Casimir bounds for spins 1 on a triangle with a dangling site

All 4 sites have spin s = 1. H = Σ J Sᵢ·Sⱼ over 4 bonds:
J = 1 on 1–2, 1–3, 2–3, 3–4
Bound E₀, the lowest of its 81 energies, by splitting H into solvable pieces.

Bounds are rounded outwards (lower ones down, upper ones up). Gaps come from the printed bounds.

If H is a sum of pieces, E₀ is at least the sum of their lowest eigenvalues. S(A) sums the spins on the sites A, so S(A)² = Σ s(s+1) + 2Σ Sᵢ·Sⱼ. Two such spins of sizes a and b, coupled to c (written a ⊗ b → c), have S(A)·S(B) = [c(c+1) − a(a+1) − b(b+1)]/2.

Minimizing each bond, E₀ ≥ −4×1×(1 + 1) = −8. That would need S₃·S(1,2,4) = −3×2 = −6, below its minimum −4.

A star is a site with some of its neighbours. A linear program shares the couplings among stars:
  S₃·S(1,2,4) ≥ −1×(3 + 1) = −4
  S₁·S₂ ≥ −1×(1 + 1) = −2
So E₀ ≥ −4 − 2 = −6. No weights do better: ⟨Sᵢ·Sⱼ⟩ = −2 on 1–2, 3–4; −1 on 1–3, 2–3 obeys all such inequalities at this energy. But it makes S(1,2,3)² = 6 + 2×(−2 − 2×1) = −2, below its minimum 0.

Adding triangles:
  0.5 S(1,2,3)² ≥ 0
  S₃·S₄ ≥ −1×(1 + 1) = −2
Subtract the squares' s(s+1) terms, 1.5×2 = 3. So E₀ ≥ −2 − 3 = −5.

S(A)², S(B)² and S(A)·S(B) commute, so mixed pieces are solvable too, bonded or not:
  S₃·S(1,2,4) + 0.25 S(1,2,4)² is least at 1 ⊗ 2 → 1: (−3) + 0.25×6 = −1.5
  −0.5 S₄·S(1,2) + 0.25 S(1,2)² is least at 1 ⊗ 1 → 2: −0.5×1 + 0.25×2 = 0
Pairs in several pieces get their full J: 2×0.5 = 1 on 1–2; 0.5 − 0.5 = 0 on 1–4. Subtract the squares' s(s+1) terms, 1.25×2 = 2.5. So E₀ ≥ −1.5 − 2.5 = −4.

Any state's mean energy bounds E₀ from above. A collinear state with 3 down frustrates 1–2 and gives −3×1 + 1 = −2. In a coupled state Sᵢ acts as gᵢS(A) (projection theorem), with g = 1 at first. Joining A to B adds the energy K times the product S(A)·S(B), where K = Σ J gᵢgⱼ over the bonds between them:
  S₁ with S₂, 1 ⊗ 1 → 0: product (0 − 2 − 2)/2 = −2, K = 1, energy −2.
  S₃ with S₄, 1 ⊗ 1 → 0: product (0 − 2 − 2)/2 = −2, K = 1, energy −2.
So E₀ ≤ −2×2 = −4, with S = 0.

method | certified E₀ | relative gap to −4.0000
4 bonds | ≥ −8.0000 | 100%
+ 6 stars | ≥ −6.0000 | 50%
+ 1 triangle | ≥ −5.0000 | 25%
2 pieces as above | ≥ −4.0000 | 0
SDP, ⟨O†O⟩ ≥ 0 for O linear in the spins (4 moments, <0.1 s) | ≥ −5.0001 | 25%
SDP, O quadratic (17 moments, <0.1 s) | ≥ −4.1232 | 3.1%
collinear | ≤ −2.0000 | 50%
coupled | ≤ −4.0000 | 0

The bounds meet: E₀ = −4 exactly, and the coupled state minimizes every piece of the last split at once.